Order of two Bloch levels at Γ in a monoclinic lattice with space group P2/c

A particle in the infinite continuum has H = −∇² + V, with

V = −0.6 C₁ − 0.5 C₂ − 0.3 C₃
C₁ = cos x
C₂ = cos x cos y
C₃ = sin(x + z) sin y

The coordinates are the phases bᵢ·r of the cell's reciprocal basis, so ∇² = ∂x² + 0.5∂x∂z + 0.75∂y² + 2∂z², with energies in units of ħ²b₁²/2m. Reciprocal vectors G = (h, j, l) have integer entries, and |G|² = h² + 0.5hl + 0.75j² + 2l².

At Bloch vector k = (0, 0, 0), sector A is odd under (x, y, z) → (−x, −y, −z) and (x, −y, z + π). Sector B is even under (−x, −y, −z) and (x, −y, z + π). Bound their lowest levels, E_A and E_B, and Δ = E_B − E_A.

Bounds are rounded outwards (lower ones down, upper ones up). Percentages and bounds on Δ come from the printed numbers.

Term by term V ≥ −(0.6×1 + 0.5×1 + 0.3×1) = −1.4, and subdividing the cell proves V ≥ v = −1.19.

Sector A has symmetrized waves of kinetic energy 0.75, 1.75, 2, …, of which twelve are needed.

function | kinetic energy t | mean square
f₁ = sin y | 0.75 | 1/2
f₂ = cos x sin y | 1.75 | 1/4
f₃ = sin z | 2 | 1/2
f₄ = sin 2y | 3 | 1/2
f₅ = sin(x + z) | 3.5 | 1/2
f₆ = cos x sin 2y | 4 | 1/4
f₇ = cos 2x sin y | 4.75 | 1/4
f₈ = cos 2y sin z | 5 | 1/4
f₉ = sin(x + z) cos 2y | 6.5 | 1/4
f₁₀ = cos 2x sin 2y | 7 | 1/4
f₁₁ = sin(2x + z) | 7 | 1/2
f₁₂ = sin(2x + z) cos 2y | 10 | 1/4

C₁f₁ = f₂
C₂f₁ = (1/2) f₆
C₃f₁ = (1/2) f₅ − (1/2) f₉
Vf₁ = −0.6 f₂ − 0.15 f₅ − 0.25 f₆ + 0.15 f₉
C₁f₂ = (1/2) f₁ + (1/2) f₇
C₂f₂ = (1/4) f₄ + (1/4) f₁₀
C₃f₂ = (1/4) f₃ − (1/4) f₈ + (1/4) f₁₁ − (1/4) f₁₂
Vf₂ = −0.3 f₁ − 0.075 f₃ − 0.125 f₄ − 0.3 f₇ + 0.075 f₈ − 0.125 f₁₀ − 0.075 f₁₁ + 0.075 f₁₂

So f₁ has energy θ = 0.75, and squared couplings (after normalization) w₂ = 0.6²/2 = 0.18, w₅ = 0.15² = 0.0225, w₆ = 0.25²/2 = 0.03125 and w₉ = 0.15²/2 = 0.01125. Orthogonal to f₁ and f₂, H ≥ t + v ≥ 2 − 1.19 = 0.81. So E = 0.555 is a lower bound if the Schur complement of H − E on f₁ and f₂ is nonnegative. Each other function lowers that by at most the product of its couplings over t + v − E, which leaves 1/2 × [[a, b], [b, c]], with
a = 0.195 − 0.0225/1.755 − 0.03125/2.255 − 0.01125/4.755 ≥ 0.1659
c = 0.5975 − 0.005625/0.255 − 0.015625/1.255 − 0.045/3.005 − 0.0028125/3.255 − 0.0134375/5.255 − 0.0028125/8.255 ≥ 0.5442
b = −0.3
As a > 0 and ac ≥ b², E_A ≥ 0.555. From above, f₁ + u f₂ has energy (0.75 − 0.6 u + 0.875 u²)/(1 + 0.5 u²), and u = 0.52 gives E_A ≤ 0.595.

Sector B starts at t = 0, 0.75, 1, …, of which nine are needed.

function | t | mean square
g₁ = 1 | 0 | 1
g₂ = cos y | 0.75 | 1/2
g₃ = cos x | 1 | 1/2
g₄ = cos x cos y | 1.75 | 1/4
g₅ = sin y sin z | 2.75 | 1/4
g₆ = cos 2x | 4 | 1/2
g₇ = sin(x + z) sin y | 4.25 | 1/4
g₈ = cos 2x cos y | 4.75 | 1/4
g₉ = sin(2x + z) sin y | 7.75 | 1/4

C₁g₁ = g₃
C₂g₁ = g₄
C₃g₁ = g₇
Vg₁ = −0.6 g₃ − 0.5 g₄ − 0.3 g₇
C₁g₃ = (1/2) g₁ + (1/2) g₆
C₂g₃ = (1/2) g₂ + (1/2) g₈
C₃g₃ = (1/2) g₅ + (1/2) g₉
Vg₃ = −0.3 g₁ − 0.25 g₂ − 0.15 g₅ − 0.3 g₆ − 0.25 g₈ − 0.15 g₉

Here θ = 0, and w₃ = 0.6²/2 = 0.18, w₄ = 0.5²/4 = 0.0625 and w₇ = 0.3²/4 = 0.0225. Keeping g₁ and g₃, with E = −0.5 below 0.75 − 1.19:
a = 0.5 − 0.0625/1.06 − 0.0225/3.56 ≥ 0.4347
c = 0.75 − 0.03125/0.06 − 0.005625/2.06 − 0.045/3.31 − 0.015625/4.06 − 0.005625/7.06 ≥ 0.2081
b = −0.3
As a > 0 and ac ≥ b², E_B ≥ −0.5. From above, g₁ + u g₃ has energy (−0.6 u + 0.5 u²)/(1 + 0.5 u²), and u = 0.52 gives E_B ≤ −0.155.

So far −1.095 ≤ Δ ≤ −0.71, which already puts B lower. Now let P project on a sector's n functions of least kinetic energy, listed above or not. Ritz's upper bound ignores the rest. Schur's lower bound keeps the couplings to them, but lowers V to −1.19 among them. Aronszajn's lowers W = V + 1.19 ≥ 0 to WP(PWP)⁻¹PW, and also bounds the second level, which Temple's inequality needs.

sector | n | Ritz (upper) | Schur | Aronszajn | Temple | (upper − best lower)/splitting | time
A | 1 | 0.75 | 0.21 | 0.30 | −3.34 | 57% | 5 ms
A | 3 | 0.594 | 0.558 | 0.560 | 0.475 | 4.3% | 5 ms
A | 7 | 0.592 | 0.557 | 0.560 | 0.518 | 4.1% | 5 ms
A | 16 | 0.5698 | 0.5682 | 0.5683 | 0.5626 | 0.19% | 6 ms
A | 36 | 0.568525 | 0.568508 | 0.568508 | 0.568362 | 0.0022% | 8 ms
B | 1 | 0.00 | −0.56 | −0.46 | no bound | 58% | 5 ms
B | 3 | −0.164 | −0.285 | −0.257 | −0.364 | 12% | 5 ms
B | 7 | −0.206 | −0.223 | −0.222 | −0.277 | 2.0% | 9 ms
B | 16 | −0.21823 | −0.21873 | −0.21871 | −0.22270 | 0.061% | 5 ms
B | 36 | −0.2186496 | −0.2186554 | −0.2186553 | −0.2187443 | 0.00072% | 8 ms

Hence −0.7871803 ≤ Δ ≤ −0.7871576, and B is lower. Among all the levels at this k (uncertified), E_A is band 3 and E_B is band 1.

First-order perturbation theory gives Δ = −0.75. Second order gives 0.75 − 0.18/1 − 0.0225/2.75 − 0.03125/3.25 − 0.01125/5.75 ≈ 0.5502 for A, which is provably too low, by about 2.3% of |Δ|. For B it gives 0 − 0.18/1 − 0.0625/1.75 − 0.0225/4.25 ≈ −0.2210, which is provably too low, by about 0.30% of |Δ|.

Against E_A ≈ 0.5685, at n = 7 the Ritz value, 0.5917, is 0.0232 too high and the Schur bound, 0.5572, is 0.0113 too low. The omitted part of the state has mean kinetic energy 4.1 and mean potential −0.2 (uncertified), where the bound assumes −1.19. Giving every omitted function the least of their kinetic energies, 3.5, makes the Schur bound 0.5452, which multiplies its error by 2.1. Using the floor −1.4 instead makes the Schur bound 0.5534, which multiplies its error by 1.3.